A massless particle in a harmonic trap with a Gaussian plug: local-energy bounds for a nonlocal operator

In the continuum in three dimensions (ħ = c = 1), H = |p| + V(r), where |p| = √(−∇²) and V = r²/2 + e^(−2r²). Bound the lowest level E for ℓ = 0, ℓ = 1 and ℓ = 3. Gaps are relative to the kinetic energy.

Bounds are rounded outwards (lower ones down, upper ones up). Gaps come from the printed numbers.

Dividing out r^ℓ turns each sector into the radial problem in D = 3 + 2ℓ dimensions. The kernel of |p| is negative off the diagonal, so Barta's inequality survives: E ≥ inf L, with L = V + (|p|ψ)/ψ, for any positive ψ. Take ψ = z^h Q(z), with z = a²/(a² + r²), h = (D + 1)/2 and a polynomial Q. Since z^h is the Poisson kernel, |p| acts on it by a derivative in a, and further derivatives give |p|z^(h+j) = z^h Tⱼ(z)/a, with T₀ = 2hz − 1 and Tⱼ₊₁ = Tⱼ + [Tⱼ/2 − (1 − z)(hTⱼ + zTⱼ′)]/(h + j). For each number of terms, a is chosen anew and linear programs choose Q, which is rounded to integers, and interval arithmetic proves each infimum. The tables show L at a few radii, the Ritz upper bound from the same functions, and the gap between the two bounds.

For ℓ = 0, D = 3, and the recursion starts with T₀ = −1 + 4z, T₁ = −1/4 − 2z + 6z², T₂ = −1/8 − z/2 − 3z² + 8z³ and T₃ = −5/64 − z/4 − 3z²/4 − 4z³ + 10z⁴.
- a = 1.5 and Q = 1 give L = V + (−2 + 8z)/3 ≥ 1.73, tightest at r ≈ 1.3. This ψ has ⟨|p|⟩ = 1 and ⟨V⟩ ≈ 1.3249.
- a = 1.2 and Q = 7 − 5z give L = V + (−115 + 760z − 600z²)/(24Q) ≥ 1.83, tightest at r ≈ 1.3.
- a = 3 and Q = 5 − 21z + 24z² give L = V + (−11 + 200z − 792z² + 768z³)/(12Q) ≥ 1.91, tightest at r ≈ 1.2.
- a = 2 and Q = 2 − 23z + 95z² − 64z³ give L = V + (−25 + 180z − 3000z² + 8128z³ − 5120z⁴)/(16Q) ≥ 2.016, tightest at r ≈ 0 and 1.4.
- a = 2 and Q = 63 − 520z + 1144z² + 2171z³ − 4398z⁴ + 1767z⁵ give L ≥ 2.0615, tightest at r ≈ 0.86 and 1.7.
terms | L(0.2) | L(0.6) | L(1.2) | L(3) | L(6) | lower | upper | gap | lower bound's time
1 | 2.90 | 2.30 | 1.74 | 4.37 | 17.49 | 1.73 | 2.325 | 53% | 6 ms
2 | 2.04 | 2.18 | 1.84 | 4.36 | 17.47 | 1.83 | 2.248 | 37% | 0.1 s
3 | 2.65 | 2.24 | 1.92 | 2.33 | 18.16 | 1.91 | 2.096 | 16% | 0.2 s
4 | 2.048 | 2.111 | 2.025 | 2.589 | 14.87 | 2.016 | 2.0649 | 4.3% | 0.2 s
6 | 2.0628 | 2.0628 | 2.0631 | 2.0693 | 16.50 | 2.0615 | 2.06371 | 0.20% | 0.3 s
With up to eight terms Ritz reaches 2.06370, which leaves a gap of 0.19% of the kinetic energy, itself about 1.13.

For ℓ = 1, D = 5, and the recursion starts with T₀ = −1 + 6z, T₁ = −1/6 − 2z + 8z², T₂ = −1/16 − 3z/8 − 3z² + 10z³ and T₃ = −1/32 − 3z/20 − 3z²/5 − 4z³ + 12z⁴.
- a = 2 and Q = 1 give L = V + (−1 + 6z)/2 ≥ 2.48, tightest at r ≈ 1.2. This ψ has ⟨|p|⟩ = 5/4 and ⟨V⟩ ≈ 2.0556.
- a = 1.5 and Q = 4 − 3z give L = V + (−7 + 60z − 48z²)/(3Q) ≥ 2.57, tightest at r ≈ 1.3.
- a = 3 and Q = 4 − 16z + 17z² give L = V + (−115 + 2382z − 8592z² + 8160z³)/(144Q) ≥ 2.682, tightest at r ≈ 1.3.
- a = 2.5 and Q = 7 − 38z + 67z² − 32z³ give L = V + (−925 + 23442z − 116592z² + 191520z³ − 92160z⁴)/(600Q) ≥ 2.716, tightest at r ≈ 1.2.
- a = 2 and Q = 423 − 3971z + 12876z² − 12954z³ + 3875z⁴ + 132z⁵ give L ≥ 2.7674, tightest at r ≈ 0.93, 1.7 and 2.9.
terms | L(0.25) | L(0.8) | L(1.5) | L(3) | L(8) | lower | upper | gap | lower bound's time
1 | 3.37 | 2.68 | 2.56 | 4.92 | 31.68 | 2.48 | 3.306 | 49% | 8 ms
2 | 2.74 | 2.72 | 2.60 | 4.80 | 31.57 | 2.57 | 2.910 | 20% | 0.2 s
3 | 3.433 | 2.853 | 2.704 | 3.056 | 32.19 | 2.682 | 2.8128 | 7.7% | 0.3 s
4 | 3.129 | 2.786 | 2.745 | 3.392 | 32.15 | 2.716 | 2.7817 | 3.9% | 0.3 s
6 | 2.7701 | 2.7679 | 2.7679 | 2.7805 | 32.02 | 2.7674 | 2.77021 | 0.17% | 0.4 s
With up to eight terms Ritz reaches 2.77015, which leaves a gap of 0.16% of the kinetic energy, itself about 1.69.

For ℓ = 3, D = 9, and the recursion starts with T₀ = −1 + 10z, T₁ = −1/10 − 2z + 12z², T₂ = −1/40 − z/4 − 3z² + 14z³ and T₃ = −1/112 − z/14 − 3z²/7 − 4z³ + 16z⁴.
- a = 2 and Q = 1 give L = V + (−1 + 10z)/2 ≥ 3.83, tightest at r ≈ 1.6. This ψ has ⟨|p|⟩ = 9/4 and ⟨V⟩ ≈ 2.0223.
- a = 3 and Q = 5 − 20z + 21z² give L = V + (−47 + 1130z − 4040z² + 3920z³)/(40Q) ≥ 3.988, tightest at r ≈ 1.4.
- a = 2.5 and Q = 16 − 93z + 174z² − 89z³ give L = V + (−5743 + 172960z − 895920z² + 1563520z³ − 797440z⁴)/(1400Q) ≥ 4.022, tightest at r ≈ 1.4 and 2.5.
- a = 2.5 and Q = 1 + 9111z − 64553z² + 155158z³ − 126778z⁴ + 30536z⁵ give L ≥ 4.03654, tightest at r ≈ 1.1 and 1.8.
- With two terms the search removed under 15% of the error, so no bound is listed.
terms | L(0.3) | L(1) | L(2) | L(4) | L(10) | lower | upper | gap | lower bound's time
1 | 5.27 | 4.14 | 4.00 | 8.50 | 49.69 | 3.83 | 4.273 | 17% | 6 ms
3 | 4.840 | 4.097 | 4.045 | 8.916 | 50.15 | 3.988 | 4.0813 | 3.5% | 0.2 s
4 | 4.285 | 4.049 | 4.034 | 8.804 | 50.11 | 4.022 | 4.0449 | 0.87% | 0.4 s
6 | 4.0575 | 4.03759 | 4.03788 | 7.683 | 49.74 | 4.03654 | 4.03904 | 0.095% | 0.6 s
With up to eight terms Ritz reaches 4.03895, which leaves a gap of 0.092% of the kinetic energy, itself about 2.63.

The step from ℓ = 0 to ℓ = 1 is between 0.7037 and 0.7087.